Coupled CH₃ and CD₃ tops in 2-nitropropane

In 2-nitropropane (SMILES CC(C)[N+](=O)[O-]), with the dihedral O–N–C–H near 0°, top 1 is a CH₃ on C and top 2 a CD₃ on C. Let φᵢ be top i's angle from the potential's minimum, right-handed about the bond that points out to it. With pᵢ = −i∂/∂φᵢ, yᵢ = 1 − cos 3φᵢ and sᵢ = sin 3φᵢ, the model on the torus is, in cm⁻¹,

H = 5.34p₁² + 2.74p₂² − 0.05p₁p₂ + 628y₁ + 628y₂ + 57y₁y₂ − 71s₁s₂.

The potential was fitted to MP2/def2-TZVP energies of relaxed structures (rms error 7 cm⁻¹), and the kinetic terms come from the moments of inertia; the rounded numbers define H. Each pᵢ is conserved modulo 3. Let E(σ₁,σ₂) be the lowest level with pᵢ ≡ σᵢ, and bound E(0,0), E(1,0), E(0,1), E(1,1) and E(1,−1) well enough to order them. All claims are about this model, not about experiment.

Bounds, including derived ones and the separated tops' levels, are rounded outwards (lower ones down, upper ones up), unless marked ≈. The percentage comes from the printed numbers.

First separate the tops, using −0.05p₁p₂ ≥ −0.025(p₁² + p₂²), 57y₁y₂ ≥ 0 and −71s₁s₂ ≥ −35.5(s₁² + s₂²). Then H ≥ h₁ + h₂, with h₁ = 5.315p₁² + 628y₁ − 35.5s₁² and h₂ = 2.715p₂² + 628y₂ − 35.5s₂². Plane waves with a bounded tail give their two lowest levels from below: h₁ has 113.411 and 335.78 for σ = 0, and 113.411 and 335.779 for σ = ±1; h₂ has 81.49 and 242.314 for σ = 0, and 81.49 and 242.314 for σ = ±1. The sum of the two tops' lowest levels bounds a sector's lowest level. The smaller sum with one top excited, β, bounds its next level.

In every sector the separable bound is 194.901, and β = 355.725.

Against the upper bound E(0,0) ≤ 206.348066 found below, this is 11.4 too low (5.5% of E(0,0), in 500 ms), whereas the product state closest to the last Ritz vector below gives E(0,0) ≤ 206.58, 0.23 higher. Switching on one coupling at a time (uncertified), −0.05p₁p₂ moves the level by −0.0010 and leaves a slack of 0.66; 57y₁y₂ moves the level by 0.39 and leaves a slack of 0.39; −71s₁s₂ moves the level by −0.26 and leaves a slack of 10.

In waves with pᵢ = σᵢ + 3kᵢ, the diagonal is the kinetic energy plus 1313, and the elements for a step in (p₁, p₂) are −342.5 for ±(3, 0), −342.5 for ±(0, 3), 32 for ±(3, 3) and −3.5 for ±(3, −3). Keep |kᵢ| ≤ M. The Ritz vector's mean and variance, evaluated exactly, go into Temple's inequality with β. In the table it first beats the separable bound at M = 4, where it is 206.923 − 601.07/(355.725 − 206.923) ≈ 202.88 for E(0,0). Differences between sectors are taken before the levels' bounds are rounded.

M | E(0,0) | E(1,0) − E(0,0) | E(0,1) − E(0,0) | E(1,1) − E(1,−1) | time
1 | no bound | no bound | no bound | no bound | 10 ms
2 | [29, 246] | [−225, 218] | [−220, 218] | [−233, 233] | 20 ms
3 | [179, 213] | [−35, 33] | [−34, 34] | [−37, 37] | 30 ms
4 | [202.8, 207.0] | [−4.4, 4.1] | [−4.6, 4.2] | [−6, 6] | 60 ms
5 | [206.05, 206.39] | [−0.36, 0.34] | [−0.43, 0.35] | [−0.47, 0.47] | 80 ms
6 | [206.332, 206.350] | [−0.019, 0.018] | [−0.026, 0.019] | [−0.028, 0.028] | 100 ms
7 | [206.34750, 206.34812] | [−0.0007, 0.0007] | [−0.0011, 0.0007] | [−0.0011, 0.0011] | 200 ms
8 | [206.348052, 206.348067] | [−1.1×10⁻⁵, 1.8×10⁻⁵] | [−2.7×10⁻⁵, 1.5×10⁻⁵] | [−2.8×10⁻⁵, 2.8×10⁻⁵] | 200 ms
9 | [206.348065, 206.348066] | [2.96×10⁻⁶, 3.42×10⁻⁶] | [−4.8×10⁻⁷, 2.5×10⁻⁷] | [−5.0×10⁻⁷, 5.0×10⁻⁷] | 300 ms
10 | [206.348065, 206.348066] | [3.1918×10⁻⁶, 3.1970×10⁻⁶] | [−5.2×10⁻⁹, 3.6×10⁻⁹] | [−7×10⁻⁹, 7×10⁻⁹] | 300 ms
11 | [206.348065, 206.348066] | [3.1943×10⁻⁶, 3.1944×10⁻⁶] | [7.45×10⁻¹⁰, 8.22×10⁻¹⁰] | [−6×10⁻¹¹, 6×10⁻¹¹] | 500 ms
12 | [206.348065, 206.348066] | [3.1943×10⁻⁶, 3.1944×10⁻⁶] | [7.9892×10⁻¹⁰, 7.9942×10⁻¹⁰] | [−3.7×10⁻¹³, 3.7×10⁻¹³] | 600 ms
13 | [206.348065, 206.348066] | [3.1943×10⁻⁶, 3.1944×10⁻⁶] | [7.9927×10⁻¹⁰, 7.9929×10⁻¹⁰] | [−1.9×10⁻¹⁵, 1.8×10⁻¹⁵] | 900 ms

The sign of E(1,0) − E(0,0) is fixed at M = 9, the sign of E(0,1) − E(0,0) is fixed at M = 11 and the sign of E(1,1) − E(1,−1) stays open. The splitting E(1,0) − E(0,0) is 95.762 to 95.766 kHz. For independent tops the splittings would add; here the mean of E(1,±1) departs from that by an amount in [−2.4×10⁻¹⁵, 2.4×10⁻¹⁵].

Gaps and ratios use the printed bounds unless stated. Intermediate decimals and uncertified values are each rounded from full precision. The conclusions use the row M = 13.